Quantum bond vibrations in an acyclic C₁₄H₁₆ skeleton

In a Su–Schrieffer–Heeger model without Coulomb terms, 14 π electrons in all, each of spin ½, move on 14 carbon atoms, bonded along 1–2–3–4–5–6–7–8–9–10–11–12, 10–13–14. The one-electron matrix h has −t on each of the 13 bonds, and each t is the coordinate of its own untruncated oscillator, with the potential (t − 1)²/κ and the quantum ω. In units of an unstrained bond's hopping, κ = 0.6 and ω = 0.1. Enclose the ground energy E, counted from the free oscillators' zero-point energy.

Bounds are rounded outwards (lower ones down, upper ones up), and both terms of a bond's energy are rounded so as to lower it. The tables' gaps come from the printed numbers.

At t = 1, det(x + h) = (x − 1)(x + 1)(x¹² − 12x¹⁰ + 53x⁸ − 105x⁶ + 90x⁴ − 26x² + 1). The occupied Hückel levels are −2.057, −1.864, −1.567, −1.155, −1.000, −0.678, −0.213, which before rounding give −17.067. A Lewis structure that doubles 1–2, 3–4, 5–6, 7–8, 9–10, 11–12, 13–14, at t = 1.6, gives E ≤ −7·2.6 = −18.2.

At any geometry the electrons' energy is at least −tr|X|, with X = h − μ, and tr|X| ≤ tr(A + XA⁻¹X)/2 for every matrix A > 0. That is quadratic in the t's, so H lies above a set of softened harmonic oscillators. For μ = 0 and a diagonal A, each atom adds −A/2. A bond gains −ct², with c the mean of 1/A on its two atoms, and its ground energy is −c/(1 − κc) + (ω/2)(√(1 − κc) − 1).
A = 2, as in McClelland's bound, gives E ≥ −14·1 − 13(0.7143 + 0.0082) = −23.3925. Better, take A = 1.5 on the three atoms with one bond, 2 on the ten atoms with two bonds and 2.4 on the one atom with three bonds:
three bonds of type 1–2: c = 7/12, 1 − κc = 13/20, energy −0.8975 − 0.0097
seven bonds of type 2–2: c = 1/2, 1 − κc = 7/10, energy −0.7143 − 0.0082
three bonds of type 2–3: c = 11/24, 1 − κc = 29/40, energy −0.6322 − 0.0075
So E ≥ −(3·1.5 + 10·2 + 1·2.4)/2 − 3·0.9072 − 7·0.7225 − 3·0.6397 = −23.1482.

From above, relaxing the bonds to t = 1 + κp, with p the bond order, moves the levels to −2.79, −2.57, −2.17, −1.64, −1.55, −1.02, −0.43, at an elastic cost of 3.661. From the unrounded levels, that determinant gives E ≤ −20.658, and mixing in states with one phonon and one electron–hole pair gives E ≤ −20.692 (20 ms). The unrounded levels' HOMO–LUMO gap goes from 0.425 to 0.854. The tables give upper minus lower bound relative to the upper bound's gain over Hückel, here 3.625. The choice A = |X|, with μ at the Fermi level, makes the inequality exact at one geometry. At the relaxed one its diagonal is 1.39, 1.92, 1.73, 1.81, 1.76, 1.79, 1.76, 1.78, 1.73, 2.03, 1.89, 1.42, 1.89, 1.42. The first two rows are worked above, and each later bound is a separate certificate with a full matrix A.
A | E ≥ | gap
a number | −23.3925 | 74%
by number of bonds | −23.1482 | 68%
|X| with every t ≈ 1.39 | −21.615 | 25%
|X| at the relaxed geometry | −20.850 | 4.4%
optimized (7 ms) | −20.846 | 4.2%

At the relaxed geometry the comparison potential touches the true one and is convex, so for classical nuclei that geometry is the global minimum (to 10⁻⁶ in energy). The optimized A leaves frequencies of 0.55, 0.58, 0.61, 0.64, 0.64, 0.66, 0.71, 0.78, 0.81, 0.82, 0.83, 0.85, 0.85 times ω. Against the determinant it loses 0.188, 2.1% of that in the potential's minimum and 97.9% in zero-point energy, while the phonon admixture gains 0.034. Uncertified:
bonds | Hückel p | relaxed t | mean t in the lower bound
1–2 | 0.85 | 1.54 | 1.53
2–3 | 0.50 | 1.25 | 1.26
3–4 | 0.74 | 1.49 | 1.47
4–5 | 0.56 | 1.28 | 1.30
5–6 | 0.71 | 1.47 | 1.45
6–7 | 0.57 | 1.29 | 1.31
7–8 | 0.70 | 1.46 | 1.44
8–9 | 0.59 | 1.30 | 1.32
9–10 | 0.66 | 1.45 | 1.43
10–11, 10–13 | 0.45 | 1.23 | 1.24
11–12, 13–14 | 0.88 | 1.55 | 1.54

one change | range of relaxed t | E ≥, relaxed A | E ≥, optimized A | E ≤ | gap
ω = 0.03 | as above | −20.716 | −20.716 | −20.669 | 1.3%
ω = 0.3 | as above | −21.232 | −21.197 | −20.752 | 12%
ω = 0.5 | as above | −21.614 | −21.527 | −20.802 | 19%
ω = 1 | as above | −22.569 | −22.285 | −20.903 | 36%
κ = 0.1 | 1.04 to 1.09 | −17.698 | −17.698 | −17.664 | 5.7%
κ = 0.2 | 1.09 to 1.18 | −18.328 | −18.327 | −18.264 | 5.3%
κ = 0.3 | 1.13 to 1.27 | −18.958 | −18.956 | −18.866 | 5.0%
κ = 1.2 | 1.39 to 2.13 | −24.679 | −24.675 | −24.442 | 3.2%
κ = 1.5 | 1.44 to 2.43 | −26.626 | −26.623 | −26.365 | 2.8%